Stability against breakup of a biexciton with hole masses 10 and 1 and electron masses 5 and 1 in a plane

Four point charges move in a continuous plane, with H = Σ pᵢ²/2mᵢ + Σᵢ<ⱼ qᵢqⱼ/rᵢⱼ and ħ = 1. Particles 1 to 4 have charges +1, −1, +1, −1 and masses 10, 5, 1, 1. E is the bottom of the spectrum, at zero total momentum. Labels such as 12 name groups of particles. Is there a bound state, and by how much?

All bounds are rounded outwards (lower ones down, upper ones up). Percentages come from the printed numbers and, except the first trial function's, are rounded down.

By the HVZ theorem the continuum starts at the lowest breakup into two fragments. A trial energy proves binding only against lower bounds on those. A fragment with no attraction counts as 0, and a pair with attraction −g/r and ν = 1/mᵢ + 1/mⱼ has −2g²/ν. Triples are bounded below by a verified local energy (Barta) or by their pairs. Upper bounds come from Gaussians or from their own breakups. Rounded outwards:
12: g = 1, ν = 0.3, energy [−6.66667, −6.66666]
14: g = 1, ν = 1.1, energy [−1.81819, −1.81818]
23: g = 1, ν = 1.2, energy [−1.66667, −1.66666]
34: g = 1, ν = 2, energy −1
123: [−6.68064, −6.66666], not shown to be below its pair 12
124: [−6.68248, −6.66666], not shown to be below its pair 12
134: [−1.83296, −1.82553], at least 0.40% below its pair 14
234: [−1.68822, −1.67825], at least 0.69% below its pair 23

The breakups are:
fragments | their charges | energy
12 + 34 | 0, 0 | [−7.66667, −7.66666]
124 + 3 | −1, +1 | [−6.68248, −6.66666]
123 + 4 | +1, −1 | [−6.68064, −6.66666]
14 + 23 | 0, 0 | [−3.48486, −3.48484]
134 + 2 | +1, −1 | [−1.83296, −1.82553]
234 + 1 | −1, +1 | [−1.68822, −1.67825]
13 + 24 | +2, −2 | 0
The lowest is 12 + 34.

A first trial function is exp(−Σ aᵢⱼrᵢⱼ²), with a₁₂ = 17, a₁₄ = 0.0087, a₂₃ = 0.0073, a₃₄ = 0.39 and the rest zero. Its kinetic energy is Σaν ≈ (17 × 0.3 + 0.0087 × 1.1 + 0.0073 × 1.2 + 0.39 × 2) ≈ 5.90. Each ⟨1/r⟩ is √(2π/Ω), where Ω is the pair's resistance in a network of conductances aᵢⱼ: Ω₁₂ = 0.05881, Ω₁₃ = 63.26, Ω₁₄ = 63.04, Ω₂₃ = 63.27, Ω₂₄ = 63.05, Ω₃₄ = 2.538. The potential energy is −10.34 + 0.3152 − 0.3157 − 0.3151 + 0.3157 − 1.573 ≈ −11.91. The total, about −6.01, is 22% short of −7.66667.

Sums of such Gaussians, with every aᵢⱼ locally optimized as a random search adds terms, under a growing cap on their widths, give in ball arithmetic the upper bounds U. Margins are relative, and rounded down.
Gaussians | U | margin below −7.66667 | seconds
1 | −6.014 | −21.6% | 0.06
3 | −7.357 | −4.04% | 0.2
8 | −7.628 | −0.505% | 0.5
20 | −7.66259 | −0.0533% | 1.2
60 | −7.66648 | −0.00248% | 2.7
200 | −7.66698 | 0.00404% | 10

U first passes −7.66667 with 200 Gaussians. The system is bound, by at least 3.10×10⁻⁴. A separate splitting of H into triples gives E ≥ −7.871, so the binding energy is at most 0.205.

In the last trial state (⟨1/r⟩ is rounded so as to raise the energy, and ⟨r⟩ is uncertified):
pairs | qᵢqⱼ | ⟨1/r⟩ | ⟨r⟩ | ⟨r⟩ of the pair alone
12 | −1 | 13.327 | 0.150 | 0.150
13 | +1 | 0.15782 | 16.5 | –
14 | −1 | 0.16170 | 16.5 | 0.550
23 | −1 | 0.16068 | 16.5 | 0.600
24 | +1 | 0.15842 | 16.5 | –
34 | −1 | 1.9998 | 1.00 | 1.00